Choosing moments to bound the energy of a C₁₂H₁₂ non-Kekulé diradical with one square in the Hubbard model

The molecule is C₁₂H₁₂, with the SMILES [CH2]C=C1C=C(C([CH2])=C)C1=CC=C. Its 12 carbons, numbered in that order, have one π orbital each, and the 12 bonds are 1–2–…–7, 9–10–11–12, 3–9, 5–9 and 6–8. The Hamiltonian is H = −t Σ hᵢⱼ + U Σ nᵢ↑nᵢ↓, where hᵢⱼ = Σσ (c†ᵢσ cⱼσ + h.c.) hops along a bond. Here t = 1 and U = 1.5, so energies are in units of t.

E₀ is the lowest energy of this finite lattice model with 12 π electrons. Which of nine families of constraints raise a lower bound on it most cheaply?

Bounds are rounded outwards (lower ones down, upper ones up), and in the table of candidates, shares between 1.5% and 2% are rounded down. Unless stated otherwise, gaps and percentages come from the printed numbers.

The Hückel levels are ±2.430, ±1.640, ±1.485, ±1, ±0.447 and 0 (twice), so 12 free electrons leave an open shell, with two in the two orbitals at 0, at a total of −14.00. With the interaction, the best determinant found, with Sᶻ = 1, gives E₀ ≤ −9.9269, and a Lanczos vector of spin 1 over 853,776 determinants gives E₀ ≤ −10.3669. Their difference, 0.4400, serves as the correlation energy.

A ground state makes the matrix ⟨A†B⟩ positive semidefinite for A, B in any list of operators, and has ⟨A†(Σnᵢ − 12)⟩ = 0, so the least ⟨H⟩ under these conditions is a lower bound. The first list has 1, cᵢσ, nᵢ, nᵢ↑nᵢ↓, cᵢ↑cᵢ↓, the spins Sᵢ and their adjoints. Averaging over spin rotations, particle–hole conjugation and the symmetry (7↔8) leaves 265 unknown moments, and the bound is −14.0045, which up to rounding is no better than dropping the interaction. No state has the optimal moments found. They make atom 11 empty, single and double with probabilities p₀ = 0.000, p₁ = 1.000 and p₂ = 0.000, for which Cauchy–Schwarz limits √(⟨h₁₀,₁₁⟩² + ⟨h₁₁,₁₂⟩²) to √(8p₁)(√p₀ + √p₂) = 0.00, yet they have √(0.975² + 1.739²) = 1.99.

At atom 3 the equations of motion are
  [c₃↑, H] = −c₂↑ − c₄↑ − c₉↑ + 1.5n₃↓c₃↑,
  [n₃↓c₃↑, H] = 1.5n₃↓c₃↑ − (n₃↓c₂↑ − S⁻₃c₂↓ + c†₂↓c₃↑c₃↓) − (n₃↓c₄↑ − S⁻₃c₄↓ + c†₄↓c₃↑c₃↓) − (n₃↓c₉↑ − S⁻₃c₉↓ + c†₉↓c₃↑c₃↓).
They suggest some of these nine candidates, each taken together with adjoints, spin-rotated images and i ↔ j:
- Hubbard operators: nᵢ↓cᵢ↑ on the 12 atoms
- bond hops: c†ᵢσ cⱼσ′ on the 12 bonds
- spin-dressed electrons: Sᶻᵢcⱼ↑ + S⁻ᵢcⱼ↓ on the 12 bonds
- charge-dressed electrons: nᵢcⱼ↑ on the 12 bonds
- spin-dressed Hubbard operators: Sᶻᵢ(nⱼ↓ − ½)cⱼ↑ + S⁻ᵢ(nⱼ↑ − ½)cⱼ↓ on the 12 bonds
- distant spin dressings: Sᶻᵢcₖ↑ + S⁻ᵢcₖ↓ on the 14 pairs i, k two bonds apart
- distant pairs: cᵢσ cₖσ′ on the 14 pairs i, k two bonds apart
- three-site density matrices: ρ ⪰ 0 on the 16 connected triples
- stationarity conditions: ⟨[H, A†B]⟩ = 0, true of any eigenstate, for A and B of the form cᵢ↑ or nᵢ↓cᵢ↑

Each round tries every candidate left. The table gives the share of the remaining gap that it closes, and in brackets the moments that it adds. Of those that close at least 2% and a third of the round's largest share, the best per added moment is kept. A row ends when its family is kept. We stop after six rounds. Figures for sets whose bounds aren't printed use unrounded values.

candidate | round 1 | round 2 | round 3 | round 4 | round 5 | round 6
Hubbard operators | 85% (81)
bond hops | 72% (307) | 1.7% (307) | 9% (292) | 1% (263) | 1% (263) | 1.8% (233)
spin-dressed electrons | 0% (208) | 63% (297)
charge-dressed electrons | 56% (208) | 14% (297) | 15% (461) | 8% (627) | 5% (791) | 8% (718)
spin-dressed Hubbard operators | 0% (237) | 16% (297) | 15% (447) | 17% (642)
distant spin dressings | 0% (251) | 50% (363) | 42% (583)
distant pairs | 0% (291) | 0% (266) | 5% (266) | 0% (244) | 0% (244) | 0% (229)
three-site density matrices | 67% (534) | 27% (498) | 27% (425) | 10% (396) | 15% (308)
stationarity conditions | 0% (110) | 0% (78) | 1.6% (78) | 1% (78) | 1.5% (78) | 3% (63)

round | added | moments | largest block | seconds for the kept set | E₀ ≥ | gap/correlation energy
1 | Hubbard operators | 346 | 22 | 0.04 | −10.8989 | 121%
2 | spin-dressed electrons | 643 | 44 | 0.1 | −10.5646 | 45%
3 | distant spin dressings | 1226 | 69 | 0.6 | −10.4821 | 26%
4 | spin-dressed Hubbard operators | 1868 | 91 | 1.6 | −10.4621 | 22%
5 | three-site density matrices | 2176 | 91 | 3.7 | −10.4476 | 18%
6 | stationarity conditions | 2239 | 91 | 4.7 | −10.4448 | 18%

The spin-dressed electrons work together with the Hubbard operators: they raise the bound by under 0.001 in round 1, but by 0.3343 in round 2. Once the Hubbard operators are in, the gain from bond hops falls from 2.625 to 0.009. Leaving one family out of the final set multiplies its gap by 3.2 (Hubbard operators), 1.76 (spin-dressed electrons), 1.35 (distant spin dressings), 1.28 (spin-dressed Hubbard operators), 1.20 (three-site density matrices) and 1.04 (stationarity conditions).

Here are some uncertified moments of the optima found, beside the symmetry-averaged trial state's. Spin correlations are left out where the energy needn't fix them yet.

moment | round 1 | round 2 | round 6 | trial state
⟨n₁↑n₁↓⟩ | 0.119 | 0.139 | 0.149 | 0.155
⟨n₂↑n₂↓⟩ | 0.178 | 0.182 | 0.187 | 0.191
⟨n₃↑n₃↓⟩ | 0.143 | 0.172 | 0.177 | 0.187
⟨n₄↑n₄↓⟩ | 0.139 | 0.159 | 0.174 | 0.185
⟨n₅↑n₅↓⟩ | 0.138 | 0.169 | 0.172 | 0.184
⟨h₁₂⟩ | 1.539 | 1.524 | 1.567 | 1.561
⟨h₂₃⟩ | 1.046 | 1.047 | 1.001 | 1.013
⟨h₃₄⟩ | 1.013 | 1.032 | 1.057 | 1.062
⟨h₃₉⟩ | 0.727 | 0.716 | 0.708 | 0.693
⟨h₄₅⟩ | 1.101 | 1.113 | 1.108 | 1.123
⟨S₁·S₂⟩ | – | −0.351 | −0.362 | −0.353
⟨S₂·S₃⟩ | – | −0.181 | −0.150 | −0.145
⟨S₃·S₄⟩ | – | −0.191 | −0.190 | −0.166
⟨S₃·S₉⟩ | – | −0.104 | −0.087 | −0.065

The mean occupations per one-electron orbital, each rounded on its own, are:

level | round 1 | round 2 | round 6 | trial state
−2.430 | 1.988 | 1.981 | 1.982 | 1.980
−1.640 | 1.975 | 1.964 | 1.966 | 1.966
−1.485 | 1.970 | 1.964 | 1.962 | 1.963
−1.000 | 1.936 | 1.942 | 1.937 | 1.940
−0.447 | 1.766 | 1.845 | 1.877 | 1.902
0.000 | 1.000 | 1.000 | 1.000 | 1.000
0.447 | 0.234 | 0.156 | 0.123 | 0.098
1.000 | 0.064 | 0.059 | 0.063 | 0.060
1.485 | 0.030 | 0.036 | 0.038 | 0.037
1.640 | 0.025 | 0.036 | 0.034 | 0.034
2.430 | 0.012 | 0.019 | 0.018 | 0.020

With the multipliers checked in interval arithmetic, the families kept give −10.4448 ≤ E₀ ≤ −10.3669. For other values of U, here is the bracket with the first list and Hubbard operators, and the share of it that one more family closes.

U | 1 | 2 | 4 | 8 | 16
E₀ ≤ | −11.462 | −9.387 | −6.505 | −3.785 | −1.993
E₀ ≥ | −11.802 | −10.103 | −7.698 | −5.021 | −2.837
bond hops | 1% | 3% | 7% | 6% | 4%
spin-dressed electrons | 65% | 61% | 57% | 57% | 59%
charge-dressed electrons | 13% | 15% | 16% | 18% | 16%
spin-dressed Hubbard operators | 14% | 18% | 26% | 48% | 60%
distant spin dressings | 54% | 46% | 36% | 25% | 13%
distant pairs | 0% | 0% | 0% | 0% | 0%
three-site density matrices | 26% | 28% | 32% | 37% | 41%
stationarity conditions | 0% | 0% | 0% | 0% | 0%